Bounds on ground-state correlations in the pair-hopping model on the ladder with decorated rungs at n = 1/2

Spin-½ electrons move on an infinite one-dimensional lattice with sites A, B and C in each cell. Each cell's bonds, with the far end's cell offset in brackets, are of two types:
  α (legs): A–A(1), C–C(1)
  β (rungs): A–B, B–C
Coordination numbers are 3 for A and C, and 2 for B.

  H = Σ_bonds [−t T_ij − W P_ij] + Σ_sites U d_i,

with T_ij = Σ_σ (c†_iσ c_jσ + h.c.), n_i = n_i↑ + n_i↓, d_i = n_i↑ n_i↓ and P_ij = c†_i↑ c†_i↓ c_j↓ c_j↑ + h.c. Here t = 1, W = −1 and U = 2. There are n = 1/2 electrons per site, or 3/2 per cell, and e is the ground-state energy per site. What can be proved about ⟨d(B0)⟩ and ⟨T(A0,A1)⟩ and about other local means, in any ground state averaged over the translations and point symmetries of H? Sites are named by position, so B1 is site B of cell 1.

Bounds and proved ranges are rounded outwards (lower ends down, upper ends up), and a tiny safety margin can shift even round values. Percentages and ratios come from the printed numbers.

Averaging also over spin rotations changes none of the means bounded here. The state's expectation values (moments) have the given density, and obey four more kinds of constraint. Minimizing and maximizing a mean over all symmetric moments that do so is a semidefinite program, whose dual certifies the range.

Positivity: ⟨O†O⟩ ≥ 0 for every O on one bond, and for all linear combinations of the following. Operators are taken from windows: those of radius 0 to 5, counted in bonds, around the sites A0 A1 hold 2, 6, 12, 18, 24 and 30 sites. The largest supplies c_i; b_i. That of radius 1 supplies S_i; {n_i, n_i²}; c_i c_i; c†_i c_j; c_i c_j; ñ_i c_j; S_i c_j; c†_i c_j c_j; S_i S_j. Here a pair i, j is a bond; ñ_i = n_i − 1; b_iσ = (2n_i,−σ − 1)c_iσ; S is the spin. Adjoints and all spin components are included. Positivity is also imposed for all O on the sites A0 B0 C0, A0 B0 A1 and A0 A1 A2. These involve 828 moments and give e ≥ −0.9295.

Energy: a ground state lies below every trial state. Uncorrelated sites, filled at random so as to minimize just the on-site terms, have energy 0. A Hartree–Fock state in a quadrupled cell (local spins up to 0.17, hardly any net spin) gives e ≤ −0.8172. Matrix-product states of bond dimension 16, 40 and 100 give e ≤ −0.8472, −0.8733 and −0.8815. So the moments' energy is held below −0.8815.

Stationarity: ⟨[H, O]⟩ = 0 for every number-conserving O. A search among O of low degree gave ten independent equations with no new moments, raising the bound to −0.9292. An example follows. We write X_ij = Σ_σ (c†_iσ c_jσ + h.c.) n_i,−σ and R_kij = c†_k↑ c†_k↓ (c_i↓ c_j↑ + c_j↓ c_i↑) + h.c.
O = Σ_σ c†_iσ c_jσ − h.c., with i = B0, j = A0, gives after merging equivalent terms
  −2⟨n(A0)⟩ + 2⟨n(B0)⟩ − ⟨X(A0,B0)⟩ + ⟨X(B0,A0)⟩ − ⟨T(A0,C0)⟩ + 2⟨T(B0,A1)⟩ + ⟨R(A0,B0,C0)⟩ − 2⟨R(A1,A0,B0)⟩ = 0.
From the best trial state's unrounded means these terms are about −1.14, 0.73, −0.12, 0.05, −0.14, 0.71, 0.01 and −0.10, which cancel to two decimals. Without stationarity, the moments found at the lowest and highest ⟨d(B0)⟩ make it −0.20 and 0.56.

Stability: the state is a ground state of H − μN for some chemical potential μ, so ⟨O†[H − μN, O]⟩ ≥ 0. This is imposed for linear combinations of one-site operators from the window of radius 1. Since μ is unknown, they have to conserve N. For Hermitian O it is the sum rule ⟨[O, [H, O]]⟩ ≥ 0:
  O = n(B0) gives 2⟨T(A0,B0)⟩ − 8⟨P(A0,B0)⟩ ≥ 0;
  O = d(B0) gives −2⟨P(A0,B0)⟩ + 2⟨X(B0,A0)⟩ ≥ 0;
  O = Sᶻ(B0) gives 0.5⟨T(A0,B0)⟩ ≥ 0.

The table has the proved ranges as constraints are added, and then as some are weakened again.
constraints | ⟨d(B0)⟩ | ⟨T(A0,A1)⟩ | seconds
single bonds and energy | 0.000 to 0.262 | 0.313 to 1.470 | 0.1
positivity and energy | 0.000 to 0.083 | 0.500 to 0.999 | 5
+ stationarity | 0.000 to 0.055 | 0.528 to 0.945 | 5
+ stability | 0.000 to 0.055 | 0.528 to 0.945 | 5
all four, with the mean-field ceiling −0.8172 | 0.000 to 0.096 | 0.391 to 0.985 | 5
no energy ceiling | 0.000 to 0.458 | −0.150 to 1.002 | 5
no energy ceiling and no stability | 0.000 to 0.484 | −1.060 to 1.002 | 5
For ⟨d(B0)⟩, stationarity narrows the range by 34%. With no ceiling it is 8.3 times as wide, and there stability cuts 5.4% of the range. For ⟨T(A0,A1)⟩, stationarity narrows the range by 16%. With no ceiling it is 2.8 times as wide, and there stability cuts 44% of the range.

With all constraints, the proved ranges are these, beside uncertified values.
mean | bonds apart | proved range | best trial state | mean field
⟨n(A0)⟩ | 0 | 0.476 to 0.626 | 0.569 | 0.553
⟨n(B0)⟩ | 0 | 0.249 to 0.547 | 0.363 | 0.395
⟨d(B0)⟩ | 0 | 0.000 to 0.055 | 0.007 | 0.011
⟨d(A0)⟩ | 0 | 0.006 to 0.075 | 0.038 | 0.063
⟨T(A0,A1)⟩ | 1 | 0.528 to 0.945 | 0.813 | 0.806
⟨T(A0,B0)⟩ | 1 | 0.512 to 0.867 | 0.642 | 0.660
⟨T(A0,A2)⟩ | 2 | −0.076 to 0.528 | 0.329 | 0.355
⟨T(A0,B1)⟩ | 2 | 0.156 to 0.442 | 0.356 | 0.320
⟨S(A0)·S(A1)⟩ | 1 | −0.165 to 0.025 | −0.091 | −0.067
⟨S(A0)·S(B0)⟩ | 1 | −0.135 to 0.026 | −0.033 | −0.018
⟨S(A0)·S(A2)⟩ | 2 | −0.254 to 0.093 | −0.018 | −0.010
⟨n(A0) n(A1)⟩ | 1 | 0.103 to 0.342 | 0.250 | 0.219
⟨n(A0) n(B0)⟩ | 1 | 0.050 to 0.230 | 0.141 | 0.136
⟨n(A0) n(A2)⟩ | 2 | 0.072 to 0.521 | 0.313 | 0.288
⟨P(A0,A1)⟩ | 1 | −0.086 to 0.075 | 0.039 | 0.076
⟨P(A0,B0)⟩ | 1 | −0.062 to 0.047 | 0.011 | 0.027

The sign of the spin correlation is left open for ⟨S(A0)·S(A1)⟩, ⟨S(A0)·S(B0)⟩ and ⟨S(A0)·S(A2)⟩. The ranges exclude the mean-field value of ⟨P(A0,A1)⟩. The energy itself is known to 5.4% of the 0.8815 gained over the uncorrelated sites: −0.9292 ≤ e ≤ −0.8815.